39 particles with the Gaussian core exp(−2r²) in a periodic 3D cell

39 identical classical particles lie in a periodic cell of volume 39, which is a cube. They and their images interact by v(r) = exp(−2r²). Enclose e₀, the least value of the energy per particle e.

Bounds are rounded outwards (lower ones down, upper ones up). Gaps come from the printed bounds.

The edges are 3.391, 3.391, 3.391, and the wave exp(2πik·x) with indices (n₁ n₂ n₃) has k² = q/11.5, where q = n₁² + n₂² + n₃². Take Ewald's split v = s + w with w = v and s = 0, as this Gaussian is wide, and let a hat denote the Fourier transform. Then e = b + ½ Σ s(r) + ½ Σ m ŵ(k). The first sum is over a particle's partners and images, averaged over particles, and the second over k ≠ 0, with m = |Σ exp(2πik·x)|²/1521. The constant is b = [ŵ(0) − w(0)]/2 = 0.484351. Both sums are nonnegative, so e₀ ≥ 0.4843.

A Bravais lattice fits if its reciprocal basis has integer indices with determinant ±39. The best found are:
basis | q | first three r (partners) | ½ Σ m ŵ | e, at most
(3 −2 0) (0 2 −3) (2 1 3) | 13, 13, 14 | 1.003 (2), 1.076 (2), 1.12 (2) | 0.028658 | 0.51301
(3 −1 1) (2 −1 −3) (1 3 −2) | 11, 14, 14 | 1.021 (2), 1.065 (2), 1.107 (2) | 0.03103 | 0.51539
(1 −3 −1) (0 2 −3) (3 2 0) | 11, 13, 13 | 1.007 (4), 1.076 (2), 1.224 (2) | 0.0351 | 0.5195
(1 −1 −3) (3 −2 0) (2 3 0) | 11, 13, 13 | 0.945 (2), 1.036 (2), 1.13 (2) | 0.0376 | 0.5220
The best of 304 numerical descents is lower by 0.00099. A particle's nearest partners average 0.051 at 0.92, 0.31 at 0.98, 0.31 at 1.04, 0.62 at 1.06, 5.85 at 1.08–1.12 and 1.85 at 1.14–1.15, and its verified energy gives e₀ ≤ 0.51202.

Following Delsarte and Yudin, move a function g(x) = Σ g_k cos(2πk·x)/39 from the first sum to the second. Both stay nonnegative if g lies below s summed over images and g_k ≥ −ŵ(k), and the bound rises by [g₀ − g(0)]/2. Linear programs find g, and Taylor bounds on boxes prove the inequality. Gaps are relative to the 0.0277 between b and the upper bound. Unused waves have g_k = 0, so their ½ Σ m ŵ is dropped, which is listed for the best trial on the same scale. The relaxed (dual) optimum can give an unused wave an impossible m ≤ −0.002, and the first with k² < 5.5 is named.
q up to | waves | lower bound | gap | dropped | violated | seconds
4 | 32 | no gain | – | 99% | – | 0.06
8 | 92 | no gain | – | 97% | – | 0.07
14 | 250 | 0.4961 | 57% | 10% | m(3 3 1) = −0.034 | 0.4
27 | 618 | 0.50653 | 20% | under 0.1% | m(4 3 2) = −0.063 | 0.95
42 | 1188 | 0.50711 | 18% | under 0.1% | m(6 3 0) = −0.012 | 2.9
56 | 1790 | 0.50712 | 18% | under 0.1% | m(7 2 2) = −0.030 | 2.9
So 0.50712 ≤ e₀ ≤ 0.51202.

Some waves of the best certificate, with m averaged over those related by symmetry (uncertified; 0 means zero within the solvers' tolerance):
indices | number | q | k | ŵ | ŵ + g_k | m, relaxed | m, trial
(1 0 0) | 6 | 1 | 0.295 | 1.28 | 1.18 | 0 | 2×10⁻⁷
(1 1 0) | 12 | 2 | 0.417 | 0.835 | 0.750 | 0 | 1×10⁻⁵
(1 1 1) | 8 | 3 | 0.511 | 0.543 | 0.473 | 0 | 6×10⁻⁵
(2 1 0) | 24 | 5 | 0.659 | 0.230 | 0.183 | 0 | 4×10⁻⁵
(2 1 1) | 24 | 6 | 0.722 | 0.150 | 0.111 | 0 | 0.0001
(2 2 0) | 12 | 8 | 0.834 | 0.0636 | 0.0385 | 0 | 0.00031
(2 2 1) | 24 | 9 | 0.885 | 0.0414 | 0.0214 | 0 | 0.0001
(3 0 0) | 6 | 9 | 0.885 | 0.0414 | 0.0216 | 0 | 0.0016
(3 1 0) | 24 | 10 | 0.932 | 0.0270 | 0.0112 | 0 | 0.0025
(3 1 1) | 24 | 11 | 0.978 | 0.0175 | 0.00536 | 0 | 0.0042
(2 2 2) | 8 | 12 | 1.021 | 0.0114 | 0.0022 | 0 | 0.16
(3 2 0) | 24 | 13 | 1.063 | 0.00744 | 0.00057 | 0 | 0.0089
(3 2 1) | 48 | 14 | 1.103 | 0.00484 | 0 | 0.16 | 0.12
(4 0 0) | 6 | 16 | 1.180 | 0.00205 | 0 | 0.25 | 0.012
(3 2 2) | 24 | 17 | 1.216 | 0.00134 | 0 | 0.072 | 0.019
(4 1 0) | 24 | 17 | 1.216 | 0.00134 | 0 | 0.082 | 0.018
(3 3 0) | 12 | 18 | 1.251 | 0.000870 | 0 | 0.074 | 0.0028
(4 1 1) | 24 | 18 | 1.251 | 0.000870 | 0.00018 | 0 | 0.19
(3 3 1) | 24 | 19 | 1.285 | 0.000567 | 0.00027 | 0 | 0.0051
(4 2 0) | 24 | 20 | 1.319 | 0.000369 | 0.00027 | 0 | 0.0058
Over all waves, and from unrounded values, the trial's ½ Σ (ŵ + g_k) m is 74% of the gap, with 29% from (2 2 2), and its pairs' s − g is the rest.

The infinite bcc crystal has e = 0.50793. That lies within the enclosure, so no frustration is proved.